Twisting H₈⁷⁺

In shape I: Nucleus 1 (charge 1) is at (0,0,0.8); nucleus 2 (charge 1) is at (0,0,−0.8); nuclei 3–5 (charge 1) are at height z = 1.44, 0.96 from the z axis, at azimuths 0°, 120° and 240°; nuclei 6–8 (charge 1) are at height z = −1.44, 0.96 from the z axis, at azimuths 0°, 120° and 240°. They are held fixed. The last azimuths are increased by 20° in II, 40° in III and 60° in IV. An electron in ℝ³ has H = −½Δ − Σ Zᵢ/rᵢ in atomic units, Zᵢ being the 8 charges and rᵢ its distances to them. How do I, II, III and IV rank by the ground energy E, and by E + U with the nuclear repulsion U?

Bounds are rounded outwards (lower ones down, upper ones up). Differences and the percentage come from the printed bounds.

First, each one's point group, its repulsion, and the upper bound from an atomic orbital exp(−Zᵢrᵢ) on the best site:
I (D₃h): U = 6/√1.3312 + 1/1.6 + 6/√2.7648 + 6/√5.9392 + 3/2.88 + 6/√11.0592 is in [14.741635, 14.741636]. Site 1 feels the potential 3/1.15 + 1/1.6 + 3/2.44 ≈ 4.46, and gives E ≤ −4.30.
II (D₃): U = 6/√1.3312 + 1/1.6 + 6/√2.7648 + 6/√5.9392 + 3/2.899234 + 3/3.233832 + 3/3.398466 is in [14.740948, 14.740949]. Site 1 is as in I.
III (D₃): U = 6/√1.3312 + 1/1.6 + 6/√2.7648 + 6/√5.9392 + 3/2.953917 + 3/3.133294 + 3/3.445235 is in [14.739576, 14.739577]. Site 1 is as in I.
IV (D₃d): U = 6/√1.3312 + 1/1.6 + 6/√2.7648 + 6/√5.9392 + 6/√9.216 + 3/√11.9808 is in [14.738891, 14.738892]. Site 1 is as in I.

By Lieb's monotonicity theorem, E can't fall if none of the 28 distances shrinks. No matching of equal nuclei does that for any two of I, II, III and IV.

Write E = −k²/2. Relative to −½Δ + k²/2, each k/rᵢ has the eigenvalue 1/n on the nth shell of Sturmians (hydrogen orbitals with exponent k) about its site. Raising these to 1/(N+1) past shell N can only strengthen the attraction, and dropping them only weaken it, so finite matrices enclose E (Birman–Schwinger). The table has these enclosures, and how many of the 6 pairs they order.
N | I | II | III | IV | by E | by E+U | time
2 | [−6.24, −2.96] | [−6.24, −2.96] | [−6.24, −2.96] | [−6.24, −2.96] | 0 | 0 | 0.1 s
4 | [−4.97, −4.36] | [−4.97, −4.36] | [−4.97, −4.36] | [−4.97, −4.36] | 0 | 0 | 90 ms
6 | [−4.854, −4.756] | [−4.853, −4.756] | [−4.853, −4.756] | [−4.853, −4.756] | 0 | 0 | 0.1 s
8 | [−4.841, −4.817] | [−4.841, −4.816] | [−4.841, −4.816] | [−4.841, −4.816] | 0 | 0 | 0.3 s
12 | [−4.8355, −4.8289] | [−4.8355, −4.8289] | [−4.8354, −4.8288] | [−4.8354, −4.8288] | 0 | 0 | 1.9 s

N = 12 leaves open I/II, I/III, I/IV, II/III, II/IV, III/IV in E, and I/II, I/III, I/IV, II/III, II/IV, III/IV in E + U. The ground state is invariant under its point group, and the same shells give a floor ρ under the second invariant level. So an invariant Gaussian trial function with variance σ² has Temple's E ≥ ⟨H⟩ − σ²/(ρ − ⟨H⟩).
I: 136 functions (29 s) give E ≤ ⟨H⟩ ≤ −4.8330440 and σ² ≤ 7.55×10⁻⁵; with ρ = −3.2, E(I) ≥ −4.8330440 − 7.55×10⁻⁵/1.633044 ≥ −4.833091.
II: 170 functions (25 s) give E ≤ ⟨H⟩ ≤ −4.8329983 and σ² ≤ 7.54×10⁻⁵; with ρ = −3.2, E(II) ≥ −4.8329983 − 7.54×10⁻⁵/1.6329983 ≥ −4.833045.
III: 170 functions (24 s) give E ≤ ⟨H⟩ ≤ −4.8329071 and σ² ≤ 7.64×10⁻⁵; with ρ = −3.2, E(III) ≥ −4.8329071 − 7.64×10⁻⁵/1.6329071 ≥ −4.832954.
IV: 136 functions (22 s) give E ≤ ⟨H⟩ ≤ −4.8328615 and σ² ≤ 7.70×10⁻⁵; with ρ = −3.2, E(IV) ≥ −4.8328615 − 7.70×10⁻⁵/1.6328615 ≥ −4.832909.

With the best bounds above, the differences in E are II − I in [−0.000001, 0.000093], III − II in [0.000044, 0.000138] and IV − III in [−0.000002, 0.000093]. It leaves I against II and III against IV undecided. The widest enclosure is 35% of the least difference between I and IV, 0.000135. The differences in E + U are III − IV in [0.000591, 0.000688], II − III in [0.001233, 0.001329] and I − II in [0.000593, 0.000689]. So IV < III < II < I.